Two strictly correlated electrons in a double dot

In continuous three-dimensional space, the density ρ is a sum of normalized Gaussians ∝ exp(−a|r − R|²) with centres R on the z axis: weight 1.1 with a = 1 at z = 0 and weight 0.9 with a = 2 at z = 2.5. At distance d the two electrons repel with 1/d. V is the least mean repulsion of any plan, a joint distribution of their positions with density ρ.

Bounds on V are rounded outwards (lower ones down, upper ones up). Percentages come from the printed numbers.

Let s be the distance from the z axis. Each electron has ⟨z⟩ = 1.125, a variance of 1.934 in z, and ⟨s²⟩ = 0.7750. The mean d² is at most about 4(1.934 + 0.7750), which would need a fixed centre of mass. As 1/d is falling and convex in d², V ≥ 0.3037, which misses by 6.3% of V (in percentages, the best upper bound below stands for V). Independent electrons would repel by 0.667 (uncertified).

Putting them on opposite sides of the axis keeps ρ and maximizes d² = (z − z′)² + (s + s′)², which leaves a transport problem in the half-plane of (z, s). On a mesh, a plan that pairs cells gives an upper bound. A bilinear Kantorovich potential with u(r) + u(r′) ≤ 1/d everywhere gives V ≥ ∫ρu. Both allow for the curvature of 1/d, at most 2/d³, inside the cells, and for the density beyond the mesh.
cells | V ≥ | V ≤ | gap/V | time
18×6 | 0.294 | 0.328 | 10% | 0.1 s
30×10 | 0.3179 | 0.3254 | 2.3% | 0.3 s
48×16 | 0.32232 | 0.32451 | 0.68% | 2 s
72×24 | 0.32339 | 0.32421 | 0.25% | 15 s
108×36 | 0.32374 | 0.32409 | 0.11% | 160 s

Moving the dots, with their shapes fixed (72×24 cells):
centres | V ≥ | V ≤
0, 0.625 | 0.4905 | 0.4924
0, 1.25 | 0.4387 | 0.4402
0, 3.75 | 0.2456 | 0.2462

The rest is uncertified, from the finest mesh. For an electron at a given z, the table has the density per unit length, the mean number to its left, its partner's mean position and distance, u on and off the axis, and half the Hartree potential on the axis, which an independent partner would give. Only the potentials' slopes are comparable.
z | per length | number to the left | partner's z | distance | u, s = 0 | u, s = 0.8 | ½v_H
−1 | 0.23 | 0.09 | 2.0 | 3.3 | 0.101 | 0.088 | 0.59
−0.5 | 0.48 | 0.26 | 2.3 | 3.2 | 0.148 | 0.132 | 0.72
0 | 0.62 | 0.55 | 2.5 | 3.1 | 0.199 | 0.178 | 0.80
0.5 | 0.48 | 0.84 | 2.6 | 2.9 | 0.253 | 0.224 | 0.80
1 | 0.24 | 1.01 | 0.8 | 3.0 | 0.306 | 0.255 | 0.76
1.5 | 0.16 | 1.10 | −0.5 | 3.1 | 0.271 | 0.232 | 0.78
2 | 0.45 | 1.24 | −0.5 | 3.2 | 0.229 | 0.199 | 0.89
2.5 | 0.72 | 1.55 | −0.2 | 3.1 | 0.184 | 0.158 | 0.94
3 | 0.44 | 1.86 | 0.2 | 3.0 | 0.134 | 0.112 | 0.80

The plan has a correlation coefficient of −0.74 along the axis and −0.84 across it. Its mean d² is 9.587, against the limit of 10.8, and d has mean 3.093 and spread 0.14. With 1.06 electrons below z = 1.25, both lie on one side of it with probability 0.06; the least possible is 0.06, and independence gives 0.50.